# Ruling out fractional charges with products of consecutive integers: 6 electrons in 5 orbitals of morpholine with its C5–H14 bond stretched to 1.25 Å

Morpholine (C₄H₉NO, SMILES C1COCCN1, with its heavy atoms numbered from the left), with its C5–H14 bond stretched from 1.09 to 1.25 Å. Bond lengths in Å: C5–N 1.45. We keep 6 electrons in 5 atom-centred combinations of RHF/6-31G* orbitals, and freeze the other 42. They are 1 = sp(C5→N), 2 = sp(N→C5), 3 = sp(C5→H14), 4 = s(H14), 5 = sp(N). Only h_pp and the Coulomb integrals (pp|qq) are kept, with the mean field of the other repulsion integrals included in h.

H = Σ h_pq E_pq + ½ Σ (pq|rs) (E_pq E_rs − δ_qr E_ps), where E_pq = a†_p↑ a_q↑ + a†_p↓ a_q↓. It is defined by these rounded integrals, in millihartree, with h_pq = h_qp and (pq|rs) = (qp|rs) = (rs|pq). Any others are zero.
h11 = −2677, h22 = −3112, h33 = −2502, h44 = −1903, h55 = −2769
(11|11) = 784, (11|22) = 523, (11|33) = 633, (11|44) = 346, (11|55) = 375, (22|22) = 935, (22|33) = 381, (22|44) = 254, (22|55) = 648, (33|33) = 775, (33|44) = 455, (33|55) = 298, (44|44) = 770, (44|55) = 224, (55|55) = 713

Proved bounds with decimals are rounded down, and the gaps between bounds come from the printed numbers. Means, estimates and other approximate numbers below are rounded one at a time, so a list of them can miss its exact total in the last digit, and one that shows as zero may just be small. The bounds and gains that are used to compare choices come from unrounded coefficients, so a proof with rounded ones can differ from them. Choices that are combined are tuned again together, so their gains do not simply add.

With no hopping, H depends only on the occupations n_p, which are 0, 1 or 2 and add up to 6:
H = Σ h_pp n_p + ½ Σ (pp|pp) n_p (n_p − 1) + Σ_{p<q} (pp|qq) n_p n_q.
Its lowest value E belongs to the best way of assigning whole electrons to the atoms' orbitals. Finding that is hard in general, and a lower bound that is to stay tight as a real molecule's bonds are pulled apart has to solve a problem of this type. The aim is to prove which assignment is best without listing them all.

## Letting the occupations be any real numbers

Eliminate n5 with the total, and complete the square in each of the others. The weights are all positive, and the constant that is left gives E ≥ −9360.0. All the squares vanish when every orbital has the same potential, as in electronegativity equalization, which happens at
n ≈ (0.70, 1.25, 1.15, 0.88, 2.01).

## A good assignment

Rounding these so as to keep their total gives the occupations 11112, with the energy −9337. Now try moving one electron at a time.
From 11112, the best moves change the energy by 179 for 1 → 2, 130 for 1 → 3, 163 for 3 → 1 and 140 for 5 → 2. None of them lowers it, so E ≤ −9337.

## Using that they are integers

Any sum q of occupations, with signs, is an integer, so (q − k)(q − k − 1) ≥ 0 for every integer k. Products of any two of the n_p and 2 − n_p are nonnegative too. We may subtract positive multiples of these from H, so long as its quadratic part stays positive, and complete the squares again. A product can help only if it is negative where the bound is now reached. And if the proof is to be exact, the product must be zero for the best assignment.

So in each round we use the unrounded occupations to evaluate (q − k)(q − k − 1) for every short sum q, with the k that makes it lowest, and every product of two of the n_p and 2 − n_p. Each table below has up to ten of the negative ones, picked to favour those that are short, strongly negative, and zero for our assignment. Rounding their tuned multiples can make the quadratic part negative, so we try five choices of safety margin and number of decimals, and keep the first whose bound rounds up to the highest integer.

## Round 1

With sums of up to three occupations, there are 110 products to choose from.

| product | its value there | gain, if it alone is added (computed) |
| --- | --- | --- |
| (n2 − 1)(n2 − 2) | −0.19 | 9 |
| (n3 − 1)(n3 − 2) | −0.13 | 2 |
| n1 (n1 − 1) | −0.21 | 9 |
| n4 (n4 − 1) | −0.11 | 4 |
| (n1 + n4 − 1)(n1 + n4 − 2) | −0.24 | 12 |
| (n1 + n5 − 2)(n1 + n5 − 3) | −0.20 | 5 |
| (n1 − n2 + 1)(n1 − n2) | −0.25 | 9 |
| (n1 − n3 + 1)(n1 − n3) | −0.25 | 6 |
| (n2 + n3 − 2)(n2 + n3 − 3) | −0.24 | 9 |
| (n2 − n4)(n2 − n4 − 1) | −0.23 | 13 |

Each of these is zero for 11112.

Tuning all the multiples together, and leaving out those that add little, subtract
53(n2 − 1)(n2 − 2) + 42 n1 (n1 − 1) + 63 n4 (n4 − 1)
Completing the squares exactly then gives E ≥ −9343.2.

## Round 2

With the best multiples, the squares now vanish at n ≈ (1.00, 1.00, 0.88, 1.00, 2.12).

| product | its value there | gain, if it alone is added (computed) |
| --- | --- | --- |
| (n5 − 2)(n5 − 3) | −0.10 | 5 |
| n3 (n3 − 1) | −0.10 | 4 |
| n5 (2 − n5) | −0.25 | 6 |
| (n1 + n3 − 1)(n1 + n3 − 2) | −0.10 | 6 |
| (n3 − n5 + 2)(n3 − n5 + 1) | −0.18 | 5 |
| (n1 + n3 − n5 + 1)(n1 + n3 − n5) | −0.18 | 6 |
| (n1 + n5 − n3 − 2)(n1 + n5 − n3 − 3) | −0.18 | 2 |
| (n2 + n3 − n5 + 1)(n2 + n3 − n5) | −0.18 | 2 |
| (n2 + n5 − n3 − 2)(n2 + n5 − n3 − 3) | −0.18 | 6 |
| (n3 + n4 − n5 + 1)(n3 + n4 − n5) | −0.18 | 5 |

Each of these is zero for 11112.

Tuning all the multiples together, and leaving out those that add little, subtract in all
36(n2 − 1)(n2 − 2) + 17 n1 (n1 − 1) + 139 n4 (n4 − 1) + 105(n1 + n3 − 1)(n1 + n3 − 2)
Completing the squares exactly then gives E ≥ −9337.1.

## Result

Every assignment has an integer energy, so the bound can be rounded up. That proves that E = −9337 exactly for this Hamiltonian, and that no assignment is better than 11112. Letting the occupations be any real numbers made the first bound too low by about 23 millihartree.

# The same method for two Ti–N π bonds and two lone pairs of Ti(NH)F₂

Ti(NH)F₂, trigonal planar at the metal. It lies in the yz plane. Bond lengths in Å: Ti–N 1.70. We keep 8 electrons in 6 atom-centred combinations of RHF/def2-SVP orbitals, and freeze the other 40. They are 1 = p(F5), 2 = px(F5), 3 = dyz(Ti), 4 = py(N), 5 = dxz(Ti), 6 = px(N). Only h_pp and the Coulomb integrals (pp|qq) are kept, with the mean field of the other repulsion integrals included in h.

H = Σ h_pq E_pq + ½ Σ (pq|rs) (E_pq E_rs − δ_qr E_ps), where E_pq = a†_p↑ a_q↑ + a†_p↓ a_q↓. It is defined by these rounded integrals, in units of 5 millihartree, with h_pq = h_qp and (pq|rs) = (qp|rs) = (rs|pq). Any others are zero.
h11 = −766, h22 = −751, h33 = −518, h44 = −534, h55 = −514, h66 = −535
(11|11) = 172, (11|22) = 153, (11|33) = 61, (11|44) = 36, (11|55) = 56, (11|66) = 35, (22|22) = 167, (22|33) = 59, (22|44) = 36, (22|55) = 55, (22|66) = 35, (33|33) = 130, (33|44) = 61, (33|55) = 119, (33|66) = 60, (44|44) = 131, (44|55) = 61, (44|66) = 119, (55|55) = 127, (55|66) = 62, (66|66) = 133

With no hopping, H depends only on the occupations n_p, which are 0, 1 or 2 and add up to 8:
H = Σ h_pp n_p + ½ Σ (pp|pp) n_p (n_p − 1) + Σ_{p<q} (pp|qq) n_p n_q.
Its lowest value E belongs to the best way of assigning whole electrons to the atoms' orbitals.

## Letting the occupations be any real numbers

Eliminate n6 with the total, and complete the square in each of the others. The weights are all positive, and the constant that is left gives E ≥ −3004.07. All the squares vanish when every orbital has the same potential, as in electronegativity equalization, which happens at
n ≈ (2.19, 1.81, −0.02, 1.33, 1.19, 1.49).

## A good assignment

Rounding these so as to keep their total gives the occupations 220112, with the energy −2999. Now try moving one electron at a time.
From 220112, the best moves change the energy by 10 for 5 → 3, 43 for 6 → 3, 2 for 6 → 4 and 39 for 6 → 5. None of them lowers it, so E ≤ −2999.

## Round 1

With sums of up to four occupations, there are 302 products to choose from.

| product | its value there | gain, if it alone is added (computed) |
| --- | --- | --- |
| (n1 − 2)(n1 − 3) | −0.16 | 0.6 |
| (n2 − 1)(n2 − 2) | −0.15 | 0.6 |
| (n4 − 1)(n4 − 2) | −0.22 | 1.4 |
| (n5 − 1)(n5 − 2) | −0.16 | 0.3 |
| (n6 − 1)(n6 − 2) | −0.25 | 2.9 |
| (n1 + n4 − 3)(n1 + n4 − 4) | −0.25 | 1.5 |
| (n1 + n5 − 3)(n1 + n5 − 4) | −0.24 | 0.8 |
| (n1 + n6 − 3)(n1 + n6 − 4) | −0.22 | 0.7 |
| (n3 + n6 − 1)(n3 + n6 − 2) | −0.25 | 1.1 |
| (n4 + n5 − 2)(n4 + n5 − 3) | −0.25 | 1.1 |

Each of these is zero for 220112.

Tuning all the multiples together, and leaving out those that add little, subtract
3.3(n2 − 1)(n2 − 2) + 12.1(n6 − 1)(n6 − 2) + 2.9(n1 + n5 − 3)(n1 + n5 − 4)
Completing the squares exactly then gives E ≥ −3000.16.

## Round 2

With the best multiples the quadratic part becomes flat in some directions, so the bound is now reached on a whole line or plane, and what matters is a product's mean over a distribution there. The distribution that the products so far can't rule out has means and variances of about
(2.01, 2.00, 0.13, 1.23, 1.02, 1.61) and (0.00, 0.00, 0.01, 0.19, 0.02, 0.24).

| product | its mean there | gain, if it alone is added (computed) |
| --- | --- | --- |
| n3 (n3 − 1) | −0.11 | 0.1 |
| (n1 + n3 − 2)(n1 + n3 − 3) | −0.12 | 0.2 |
| (n2 + n3 − 2)(n2 + n3 − 3) | −0.10 | 0.1 |
| (n3 + n4 − 1)(n3 + n4 − 2) | −0.11 | 0.0 |
| (n3 + n5 − 1)(n3 + n5 − 2) | −0.13 | 0.8 |
| (n4 + n6 − 2)(n4 + n6 − 3) | −0.13 | 1.1 |
| (n5 + n6 − 2)(n5 + n6 − 3) | −0.10 | 0.0 |
| (n3 + n4 − n5)(n3 + n4 − n5 − 1) | −0.17 | 0.0 |
| (n3 − n4 − n6 + 3)(n3 − n4 − n6 + 2) | −0.21 | 0.5 |
| (n3 − n5 − n6 + 3)(n3 − n5 − n6 + 2) | −0.18 | 0.1 |

Each of these is zero for 220112.

Tuning all the multiples together, and leaving out those that add little, subtract in all
7(n2 − 1)(n2 − 2) + 11(n6 − 1)(n6 − 2) + 17(n4 + n6 − 2)(n4 + n6 − 3)
Completing the squares exactly then gives E ≥ −2999.04.

## Result

Every assignment has an integer energy, so the bound can be rounded up. That proves that E = −2999 exactly for this Hamiltonian, and that no assignment is better than 220112. Letting the occupations be any real numbers made the first bound too low by about 25 millihartree.

# The same method for 10 electrons in 7 orbitals of trans-difluorodiazene

trans-difluorodiazene (F₂N₂, SMILES F/N=N/F, with its heavy atoms numbered from the left). It lies in the xy plane. Bond lengths in Å: F1–N2 1.35; N2–N3 1.23. We keep 10 electrons in 7 atom-centred combinations of RHF/cc-pVDZ orbitals, and freeze the other 22. They are 1 = sp(F1→N2), 2 = sp(N2→F1), 3 = sp(N2), 4 = sp(N3), 5 = p(F1), 6 = pz(N2), 7 = pz(N3). Only h_pp and the Coulomb integrals (pp|qq) are kept, with the mean field of the other repulsion integrals included in h.

H = Σ h_pq E_pq + ½ Σ (pq|rs) (E_pq E_rs − δ_qr E_ps), where E_pq = a†_p↑ a_q↑ + a†_p↓ a_q↓. It is defined by these rounded integrals, in units of 5 millihartree, with h_pq = h_qp and (pq|rs) = (qp|rs) = (rs|pq). Any others are zero.
h11 = −1078, h22 = −1032, h33 = −952, h44 = −837, h55 = −962, h66 = −948, h77 = −822
(11|11) = 221, (11|22) = 109, (11|33) = 76, (11|44) = 52, (11|55) = 175, (11|66) = 83, (11|77) = 55, (22|22) = 177, (22|33) = 134, (22|44) = 65, (22|55) = 88, (22|66) = 140, (22|77) = 73, (33|33) = 161, (33|44) = 57, (33|55) = 66, (33|66) = 133, (33|77) = 66, (44|44) = 163, (44|55) = 49, (44|66) = 66, (44|77) = 133, (55|55) = 182, (55|66) = 71, (55|77) = 50, (66|66) = 146, (66|77) = 77, (77|77) = 146

With no hopping, H depends only on the occupations n_p, which are 0, 1 or 2 and add up to 10:
H = Σ h_pp n_p + ½ Σ (pp|pp) n_p (n_p − 1) + Σ_{p<q} (pp|qq) n_p n_q.
Its lowest value E belongs to the best way of assigning whole electrons to the atoms' orbitals.

## Letting the occupations be any real numbers

Eliminate n7 with the total, and complete the square in each of the others. The weights are all positive, and the constant that is left gives E ≥ −5464.44. All the squares vanish when every orbital has the same potential, as in electronegativity equalization, which happens at
n ≈ (1.91, 0.84, 2.50, 2.40, 1.37, 0.35, 0.63).

## A good assignment

Rounding these so as to keep their total gives the occupations 2122201, with the energy −5412. Now try moving one electron at a time.
From 2122201, the best moves change the energy by −12 for 1 → 2, −21 for 1 → 6, −16 for 5 → 2 and −34 for 5 → 6. Take 5 → 6.
From 2122111, the best moves change the energy by 13 for 1 → 5, 25 for 2 → 6, 18 for 6 → 2 and 34 for 6 → 5. None of them lowers it, so E ≤ −5446.

## Round 1

With sums of up to four occupations, there are 560 products to choose from.

| product | its value there | gain, if it alone is added (computed) |
| --- | --- | --- |
| (n3 − 2)(n3 − 3) | −0.25 | 4.9 |
| (n4 − 2)(n4 − 3) | −0.24 | 3.3 |
| (n5 − 1)(n5 − 2) | −0.23 | 3.0 |
| n2 (n2 − 1) | −0.13 | 0.5 |
| n3 (2 − n3) | −1.24 | 4.9 |
| n4 (2 − n3) | −1.19 | 4.9 |
| n6 (n6 − 1) | −0.23 | 1.3 |
| n7 (n7 − 1) | −0.23 | 2.2 |
| (n1 + n7 − 2)(n1 + n7 − 3) | −0.25 | 2.1 |
| (n2 + n7 − 1)(n2 + n7 − 2) | −0.25 | 1.9 |

Each of these is zero for 2122111.

Tuning all the multiples together, and leaving out those that add little, subtract
19(n4 − 2)(n4 − 3) + 18(n5 − 1)(n5 − 2) + 6 n2 (n2 − 1) + 8 n3 (2 − n3) + 8 n6 (n6 − 1)
Completing the squares exactly then gives E ≥ −5450.49.

## Round 2

With the best multiples the quadratic part becomes flat in some directions, so the bound is now reached on a whole line or plane, and what matters is a product's mean over a distribution there. The distribution that the products so far can't rule out has means and variances of about
(2.14, 0.93, 2.00, 2.08, 1.07, 0.83, 0.94) and (0.05, 0.06, 0.01, 0.08, 0.06, 0.14, 0.08).

| product | its mean there | gain, if it alone is added (computed) |
| --- | --- | --- |
| (n1 − 2)(n1 − 3) | −0.08 | 0.0 |
| n1 (2 − n1) | −0.35 | 0.5 |
| n4 (2 − n1) | −0.36 | 0.4 |
| (n1 + n5 − 3)(n1 + n5 − 4) | −0.17 | 3.5 |
| (n1 − n6 − 1)(n1 − n6 − 2) | −0.19 | 0.5 |
| (n2 + n6 − 1)(n2 + n6 − 2) | −0.16 | 1.5 |
| (n4 + n5 − 3)(n4 + n5 − 4) | −0.13 | 0.2 |
| (n4 − n6 − 1)(n4 − n6 − 2) | −0.18 | 0.2 |
| (n6 + n7 − 1)(n6 + n7 − 2) | −0.17 | 0.2 |
| (n1 + n4 − n6 − 3)(n1 + n4 − n6 − 4) | −0.23 | 0.3 |

Each of these is zero for 2122111.

Tuning all the multiples together, and leaving out those that add little, subtract in all
15(n4 − 2)(n4 − 3) + 13(n5 − 1)(n5 − 2) + 5 n3 (2 − n3) + n6 (n6 − 1) + 24(n1 + n5 − 3)(n1 + n5 − 4) + 14(n2 + n6 − 1)(n2 + n6 − 2) + 4(n4 + n5 − 3)(n4 + n5 − 4)
Completing the squares exactly then gives E ≥ −5446.69.

## Result

Every assignment has an integer energy, so the bound can be rounded up. That proves that E = −5446 exactly for this Hamiltonian, and that no assignment is better than 2122111. Letting the occupations be any real numbers made the first bound too low by about 92 millihartree.

# The same method for 7 electrons in 6 orbitals of SiCl at 2.12 Å

SiCl, with its nuclei 2.12 Å apart along z. We keep 7 electrons in 6 atom-centred combinations of ROHF/cc-pVDZ orbitals of the doublet, and freeze the other 24. They are 1 = px(Cl), 2 = py(Cl), 3 = sp(Si→Cl), 4 = sp(Cl→Si), 5 = px(Si), 6 = py(Si). Only h_pp and the Coulomb integrals (pp|qq) are kept, with the mean field of the other repulsion integrals included in h.

H = Σ h_pq E_pq + ½ Σ (pq|rs) (E_pq E_rs − δ_qr E_ps), where E_pq = a†_p↑ a_q↑ + a†_p↓ a_q↓. It is defined by these rounded integrals, in units of 5 millihartree, with h_pq = h_qp and (pq|rs) = (qp|rs) = (rs|pq). Any others are zero.
h11 = −597, h22 = −598, h33 = −418, h44 = −683, h55 = −348, h66 = −355
(11|11) = 105, (11|22) = 93, (11|33) = 54, (11|44) = 100, (11|55) = 43, (11|66) = 43, (22|22) = 105, (22|33) = 54, (22|44) = 101, (22|55) = 43, (22|66) = 45, (33|33) = 84, (33|44) = 68, (33|55) = 69, (33|66) = 70, (44|44) = 134, (44|55) = 51, (44|66) = 52, (55|55) = 73, (55|66) = 66, (66|66) = 76

With no hopping, H depends only on the occupations n_p, which are 0, 1 or 2 and add up to 7:
H = Σ h_pp n_p + ½ Σ (pp|pp) n_p (n_p − 1) + Σ_{p<q} (pp|qq) n_p n_q.
Its lowest value E belongs to the best way of assigning whole electrons to the atoms' orbitals.

## Letting the occupations be any real numbers

Eliminate n6 with the total, and complete the square in each of the others. The weights are all positive, and the constant that is left gives E ≥ −2323.59. All the squares vanish when every orbital has the same potential, as in electronegativity equalization, which happens at
n ≈ (1.69, 1.42, −0.19, 2.57, 0.70, 0.81).

## A good assignment

Rounding these so as to keep their total gives the occupations 210211, with the energy −2302. Now try moving one electron at a time.
From 210211, the best moves change the energy by 3 for 1 → 2, −9 for 5 → 2, 1 for 5 → 3 and −8 for 6 → 2. Take 5 → 2.
From 220201, the best moves change the energy by 10 for 2 → 3, 9 for 2 → 5, 9 for 6 → 3 and 1 for 6 → 5. None of them lowers it, so E ≤ −2311.

## Round 1

With sums of up to four occupations, there are 302 products to choose from.

| product | its value there | gain, if it alone is added (computed) |
| --- | --- | --- |
| (2 − n3)(2 − n4) | −1.25 | 4.5 |
| (n1 − 1)(n1 − 2) | −0.21 | 1.0 |
| (n2 − 1)(n2 − 2) | −0.24 | 1.7 |
| (n4 − 2)(n4 − 3) | −0.25 | 2.6 |
| n3 (n3 + 1) | −0.16 | 0.2 |
| n4 (2 − n4) | −1.46 | 4.5 |
| n5 (n5 − 1) | −0.21 | 0.6 |
| n6 (n6 − 1) | −0.15 | 0.2 |
| (n1 + n3 − 1)(n1 + n3 − 2) | −0.25 | 0.9 |
| (n1 + n6 − 2)(n1 + n6 − 3) | −0.25 | 0.9 |

Each of these is zero for 220201.

Tuning all the multiples together, and leaving out those that add little, subtract
4(n1 − 1)(n1 − 2) + 7(n2 − 1)(n2 − 2) + 7 n4 (2 − n4) + 5 n5 (n5 − 1)
Completing the squares exactly then gives E ≥ −2316.21.

## Round 2

With the best multiples the quadratic part becomes flat in some directions, so the bound is now reached on a whole line or plane, and what matters is a product's mean over a distribution there. The distribution that the products so far can't rule out has means and variances of about
(1.85, 1.79, −0.10, 2.00, 0.98, 0.48) and (0.13, 0.17, 0.00, 0.00, 0.01, 0.01).

| product | its mean there | gain, if it alone is added (computed) |
| --- | --- | --- |
| n3 (n3 + 1) | −0.09 | 0.1 |
| n6 (n6 − 1) | −0.24 | 0.5 |
| (n1 + n2 − 3)(n1 + n2 − 4) | −0.23 | 2.3 |
| (n3 + n6)(n3 + n6 − 1) | −0.22 | 0.2 |
| (n3 − n6 + 1)(n3 − n6) | −0.23 | 0.3 |
| (n4 + n6 − 2)(n4 + n6 − 3) | −0.23 | 0.4 |
| (n4 − n6 − 1)(n4 − n6 − 2) | −0.24 | 0.5 |
| (n5 + n6 − 1)(n5 + n6 − 2) | −0.25 | 0.8 |
| (n1 + n2 + n3 − 3)(n1 + n2 + n3 − 4) | −0.25 | 0.5 |
| (n4 + n5 + n6 − 3)(n4 + n5 + n6 − 4) | −0.25 | 0.5 |

Each of these is zero for 220201.

Tuning all the multiples together, and leaving out those that add little, subtract in all
3(n1 − 1)(n1 − 2) + 6(n2 − 1)(n2 − 2) + 5 n4 (2 − n4) + 5 n5 (n5 − 1) + 2 n6 (n6 − 1) + 11(n1 + n2 − 3)(n1 + n2 − 4)
Completing the squares exactly then gives E ≥ −2313.57.

## Round 3

With the best multiples the quadratic part becomes flat in some directions, so the bound is now reached on a whole line or plane, and what matters is a product's mean over a distribution there. The distribution that the products so far can't rule out has means and variances of about
(2.00, 1.76, 0.02, 1.95, 0.29, 0.98) and (0.00, 0.18, 0.03, 0.09, 0.21, 0.02).

| product | its mean there | gain, if it alone is added (computed) |
| --- | --- | --- |
| (n2 + n4 − 3)(n2 + n4 − 4) | −0.19 | 0.4 |
| (n3 + n5)(n3 + n5 − 1) | −0.14 | 0.2 |
| (n4 − n5 − 1)(n4 − n5 − 2) | −0.20 | 0.1 |
| (n1 + n2 + n4 − 5)(n1 + n2 + n4 − 6) | −0.19 | 2.2 |
| (n1 + n4 − n5 − 3)(n1 + n4 − n5 − 4) | −0.20 | 0.0 |
| (n1 + n5 − n4)(n1 + n5 − n4 − 1) | −0.20 | 0.1 |
| (n2 + n4 − n3 − 3)(n2 + n4 − n3 − 4) | −0.21 | 0.1 |
| (n3 + n5 + n6 − 1)(n3 + n5 + n6 − 2) | −0.19 | 2.2 |
| (n3 + n5 − n4 + 2)(n3 + n5 − n4 + 1) | −0.23 | 0.1 |
| (n4 − n5 − n6)(n4 − n5 − n6 − 1) | −0.22 | 0.4 |

Each of these is zero for 220201.

Tuning all the multiples together, and leaving out those that add little, subtract in all
11 n4 (2 − n4) + 5 n5 (n5 − 1) + 2 n6 (n6 − 1) + 3(n2 + n4 − 3)(n2 + n4 − 4) + 26(n3 + n5 + n6 − 1)(n3 + n5 + n6 − 2) + (n4 − n5 − n6)(n4 − n5 − n6 − 1)
Completing the squares exactly then gives E ≥ −2311.24.

## Result

Every assignment has an integer energy, so the bound can be rounded up. That proves that E = −2311 exactly for this Hamiltonian, and that no assignment is better than 220201. Letting the occupations be any real numbers made the first bound too low by about 63 millihartree.

# The same method for H₁₀²⁺ as a flat ring with equal angles and spacing 1.00 Å

H₁₀²⁺, as a flat ring with equal angles and spacing 1.00 Å. We keep all 8 electrons, in 10 atom-centred combinations of RHF/STO-6G orbitals. They are 1 = s(H1), 2 = s(H2), 3 = s(H3), 4 = s(H4), 5 = s(H5), 6 = s(H6), 7 = s(H7), 8 = s(H8), 9 = s(H9), 10 = s(H10). Only h_pp and the Coulomb integrals (pp|qq) are kept, with the mean field of the other repulsion integrals included in h.

H = Σ h_pq E_pq + ½ Σ (pq|rs) (E_pq E_rs − δ_qr E_ps), where E_pq = a†_p↑ a_q↑ + a†_p↓ a_q↓. It is defined by these rounded integrals, in millihartree, with h_pq = h_qp and (pq|rs) = (qp|rs) = (rs|pq). Any others are zero.
h1,1 = −2724, h2,2 = −2733, h3,3 = −2727, h4,4 = −2727, h5,5 = −2733, h6,6 = −2724, h7,7 = −2733, h8,8 = −2727, h9,9 = −2727, h10,10 = −2733
(1,1|1,1) = 903, (1,1|2,2) = 474, (1,1|3,3) = 268, (1,1|4,4) = 196, (1,1|5,5) = 167, (1,1|6,6) = 159, (1,1|7,7) = 167, (1,1|8,8) = 196, (1,1|9,9) = 268, (1,1|10,10) = 474, (2,2|2,2) = 903, (2,2|3,3) = 474, (2,2|4,4) = 268, (2,2|5,5) = 196, (2,2|6,6) = 167, (2,2|7,7) = 159, (2,2|8,8) = 167, (2,2|9,9) = 196, (2,2|10,10) = 268, (3,3|3,3) = 902, (3,3|4,4) = 474, (3,3|5,5) = 268, (3,3|6,6) = 196, (3,3|7,7) = 167, (3,3|8,8) = 159, (3,3|9,9) = 167, (3,3|10,10) = 196, (4,4|4,4) = 902, (4,4|5,5) = 474, (4,4|6,6) = 268, (4,4|7,7) = 196, (4,4|8,8) = 167, (4,4|9,9) = 159, (4,4|10,10) = 167, (5,5|5,5) = 903, (5,5|6,6) = 474, (5,5|7,7) = 268, (5,5|8,8) = 196, (5,5|9,9) = 167, (5,5|10,10) = 159, (6,6|6,6) = 903, (6,6|7,7) = 474, (6,6|8,8) = 268, (6,6|9,9) = 196, (6,6|10,10) = 167, (7,7|7,7) = 903, (7,7|8,8) = 474, (7,7|9,9) = 268, (7,7|10,10) = 196, (8,8|8,8) = 902, (8,8|9,9) = 474, (8,8|10,10) = 268, (9,9|9,9) = 902, (9,9|10,10) = 474, (10,10|10,10) = 903

With no hopping, H depends only on the occupations n_p, which are 0, 1 or 2 and add up to 8:
H = Σ h_pp n_p + ½ Σ (pp|pp) n_p (n_p − 1) + Σ_{p<q} (pp|qq) n_p n_q.
Its lowest value E belongs to the best way of assigning whole electrons to the atoms' orbitals.

## Letting the occupations be any real numbers

Eliminate n10 with the total, and complete the square in each of the others. The weights are all positive, and the constant that is left gives E ≥ −14971.9. All the squares vanish when every orbital has the same potential, as in electronegativity equalization, which happens at
n ≈ (0.78, 0.81, 0.79, 0.79, 0.81, 0.78, 0.81, 0.79, 0.79, 0.81).

## A good assignment

Rounding these so as to keep their total gives the occupations 0111101111, with the energy −14574. Now try moving one electron at a time.
From 0111101111, the best moves change the energy by 17 for 2 → 1, 17 for 5 → 6, 17 for 7 → 6 and 17 for 10 → 1. None of them lowers it, so E ≤ −14574.

## Round 1

With sums of up to four occupations, there are 2450 products to choose from.

| product | its value there | gain, if it alone is added (computed) |
| --- | --- | --- |
| n1 (n1 − 1) | −0.17 | 12 |
| n10 (n10 − 1) | −0.15 | 9 |
| n2 (n2 − 1) | −0.15 | 9 |
| n3 (n3 − 1) | −0.16 | 11 |
| n4 (n4 − 1) | −0.16 | 11 |
| n5 (n5 − 1) | −0.15 | 9 |
| n6 (n6 − 1) | −0.17 | 12 |
| n7 (n7 − 1) | −0.15 | 9 |
| n8 (n8 − 1) | −0.16 | 11 |
| n9 (n9 − 1) | −0.16 | 11 |

Each of these is zero for 0111101111.

Tuning all the multiples together, and leaving out those that add little, subtract
145 n1 (n1 − 1) + 130 n10 (n10 − 1) + 130 n2 (n2 − 1) + 139 n3 (n3 − 1) + 139 n4 (n4 − 1) + 130 n5 (n5 − 1) + 144 n6 (n6 − 1) + 130 n7 (n7 − 1) + 139 n8 (n8 − 1) + 139 n9 (n9 − 1)
Completing the squares exactly then gives E ≥ −14753.4.

## Round 2

With the best multiples the quadratic part becomes flat in some directions, so the bound is now reached on a whole line or plane, and what matters is a product's mean over a distribution there. The distribution that the products so far can't rule out has means and variances of about
(0.79, 0.81, 0.80, 0.80, 0.81, 0.79, 0.81, 0.80, 0.80, 0.81) and (0.16, 0.16, 0.16, 0.16, 0.16, 0.16, 0.16, 0.16, 0.16, 0.16).

| product | its mean there | gain, if it alone is added (computed) |
| --- | --- | --- |
| (n1 + n10 − 1)(n1 + n10 − 2) | −0.24 | 20 |
| (n1 + n2 − 1)(n1 + n2 − 2) | −0.24 | 20 |
| (n1 + n4 − 1)(n1 + n4 − 2) | −0.24 | 7 |
| (n1 + n8 − 1)(n1 + n8 − 2) | −0.24 | 7 |
| (n3 + n4 − 1)(n3 + n4 − 2) | −0.24 | 21 |
| (n3 + n6 − 1)(n3 + n6 − 2) | −0.24 | 7 |
| (n3 + n8 − 1)(n3 + n8 − 2) | −0.24 | 6 |
| (n4 + n9 − 1)(n4 + n9 − 2) | −0.24 | 6 |
| (n6 + n9 − 1)(n6 + n9 − 2) | −0.24 | 7 |
| (n8 + n9 − 1)(n8 + n9 − 2) | −0.24 | 21 |

Each of these is zero for 0111101111.

Tuning all the multiples together, and leaving out those that add little, subtract in all
137.3 n1 (n1 − 1) + 131.7 n10 (n10 − 1) + 142.9 n2 (n2 − 1) + 129.2 n3 (n3 − 1) + 136 n4 (n4 − 1) + 138.2 n5 (n5 − 1) + 132 n6 (n6 − 1) + 138 n7 (n7 − 1) + 140.1 n8 (n8 − 1) + 140.8 n9 (n9 − 1) + 67.4(n1 + n10 − 1)(n1 + n10 − 2) + 79.9(n3 + n4 − 1)(n3 + n4 − 2) + 73.5(n8 + n9 − 1)(n8 + n9 − 2)
Completing the squares exactly then gives E ≥ −14700.8.

## Round 3

With the best multiples the quadratic part becomes flat in some directions, so the bound is now reached on a whole line or plane, and what matters is a product's mean over a distribution there. The distribution that the products so far can't rule out has means and variances of about
(0.87, 0.67, 0.87, 0.87, 0.73, 0.80, 0.74, 0.87, 0.77, 0.80) and (0.11, 0.22, 0.11, 0.11, 0.20, 0.16, 0.19, 0.11, 0.18, 0.16).

| product | its mean there | gain, if it alone is added (computed) |
| --- | --- | --- |
| (n1 + n2 − 1)(n1 + n2 − 2) | −0.22 | 10 |
| (n2 + n3 − 1)(n2 + n3 − 2) | −0.22 | 11 |
| (n4 + n5 − 1)(n4 + n5 − 2) | −0.22 | 11 |
| (n4 + n7 − 1)(n4 + n7 − 2) | −0.23 | 4 |
| (n5 + n6 − 1)(n5 + n6 − 2) | −0.24 | 14 |
| (n5 + n8 − 1)(n5 + n8 − 2) | −0.21 | 3 |
| (n6 + n7 − 1)(n6 + n7 − 2) | −0.25 | 16 |
| (n7 + n8 − 1)(n7 + n8 − 2) | −0.22 | 9 |
| (n9 + n10 − 1)(n9 + n10 − 2) | −0.22 | 12 |
| (n1 + n2 + n3 − 2)(n1 + n2 + n3 − 3) | −0.20 | 9 |

Each of these is zero for 0111101111.

Tuning all the multiples together, and leaving out those that add little, subtract in all
97.1 n1 (n1 − 1) + 74.8 n10 (n10 − 1) + 82.5 n2 (n2 − 1) + 94.1 n3 (n3 − 1) + 74.6 n4 (n4 − 1) + 80 n5 (n5 − 1) + 88.1 n6 (n6 − 1) + 72.9 n7 (n7 − 1) + 86.5 n8 (n8 − 1) + 81.4 n9 (n9 − 1) + 102.1(n1 + n10 − 1)(n1 + n10 − 2) + 105.7(n3 + n4 − 1)(n3 + n4 − 2) + 100.5(n8 + n9 − 1)(n8 + n9 − 2) + 88.6(n1 + n2 − 1)(n1 + n2 − 2) + 91(n2 + n3 − 1)(n2 + n3 − 2) + 88.2(n4 + n5 − 1)(n4 + n5 − 2) + 99.1(n5 + n6 − 1)(n5 + n6 − 2) + 103.8(n6 + n7 − 1)(n6 + n7 − 2) + 102.1(n7 + n8 − 1)(n7 + n8 − 2) + 89.6(n9 + n10 − 1)(n9 + n10 − 2) + 38(n1 + n2 + n3 − 2)(n1 + n2 + n3 − 3)
Completing the squares exactly then gives E ≥ −14596.8.

## Round 4

With the best multiples the quadratic part becomes flat in some directions, so the bound is now reached on a whole line or plane, and what matters is a product's mean over a distribution there. The distribution that the products so far can't rule out has means and variances of about
(0.78, 0.75, 0.84, 0.78, 0.81, 0.80, 0.81, 0.82, 0.76, 0.84) and (0.17, 0.19, 0.13, 0.17, 0.15, 0.16, 0.15, 0.15, 0.18, 0.13).

| product | its mean there | gain, if it alone is added (computed) |
| --- | --- | --- |
| (n1 + n9 − 1)(n1 + n9 − 2) | −0.21 | 6 |
| (n2 + n10 − 1)(n2 + n10 − 2) | −0.19 | 4 |
| (n2 + n4 − 1)(n2 + n4 − 2) | −0.21 | 5 |
| (n2 + n7 − 1)(n2 + n7 − 2) | −0.19 | 3 |
| (n3 + n5 − 1)(n3 + n5 − 2) | −0.18 | 5 |
| (n3 + n8 − 1)(n3 + n8 − 2) | −0.19 | 1 |
| (n4 + n6 − 1)(n4 + n6 − 2) | −0.15 | 2 |
| (n5 + n7 − 1)(n5 + n7 − 2) | −0.20 | 5 |
| (n6 + n8 − 1)(n6 + n8 − 2) | −0.18 | 5 |
| (n7 + n9 − 1)(n7 + n9 − 2) | −0.20 | 6 |

Each of these is zero for 0111101111.

Tuning all the multiples together, and leaving out those that add little, subtract in all
99.1 n1 (n1 − 1) + 79.7 n10 (n10 − 1) + 94.6 n2 (n2 − 1) + 79.8 n3 (n3 − 1) + 55.9 n4 (n4 − 1) + 27.4 n5 (n5 − 1) + 35.9 n6 (n6 − 1) + 44.3 n8 (n8 − 1) + 53.6 n9 (n9 − 1) + 93.6(n1 + n10 − 1)(n1 + n10 − 2) + 109.1(n3 + n4 − 1)(n3 + n4 − 2) + 101(n8 + n9 − 1)(n8 + n9 − 2) + 78.8(n1 + n2 − 1)(n1 + n2 − 2) + 86.8(n2 + n3 − 1)(n2 + n3 − 2) + 102.2(n4 + n5 − 1)(n4 + n5 − 2) + 115(n5 + n6 − 1)(n5 + n6 − 2) + 141(n6 + n7 − 1)(n6 + n7 − 2) + 138(n7 + n8 − 1)(n7 + n8 − 2) + 89(n9 + n10 − 1)(n9 + n10 − 2) + 35.1(n1 + n2 + n3 − 2)(n1 + n2 + n3 − 3) + 25(n1 + n9 − 1)(n1 + n9 − 2) + 15(n2 + n4 − 1)(n2 + n4 − 2) + 26.9(n3 + n5 − 1)(n3 + n5 − 2) + 11.8(n4 + n6 − 1)(n4 + n6 − 2) + 44.2(n5 + n7 − 1)(n5 + n7 − 2) + 23.6(n6 + n8 − 1)(n6 + n8 − 2) + 40.6(n7 + n9 − 1)(n7 + n9 − 2)
Completing the squares exactly then gives E ≥ −14574.8.

## Result

Every assignment has an integer energy, so the bound can be rounded up. That proves that E = −14574 exactly for this Hamiltonian, and that no assignment is better than 0111101111. Letting the occupations be any real numbers made the first bound too low by about 398 millihartree.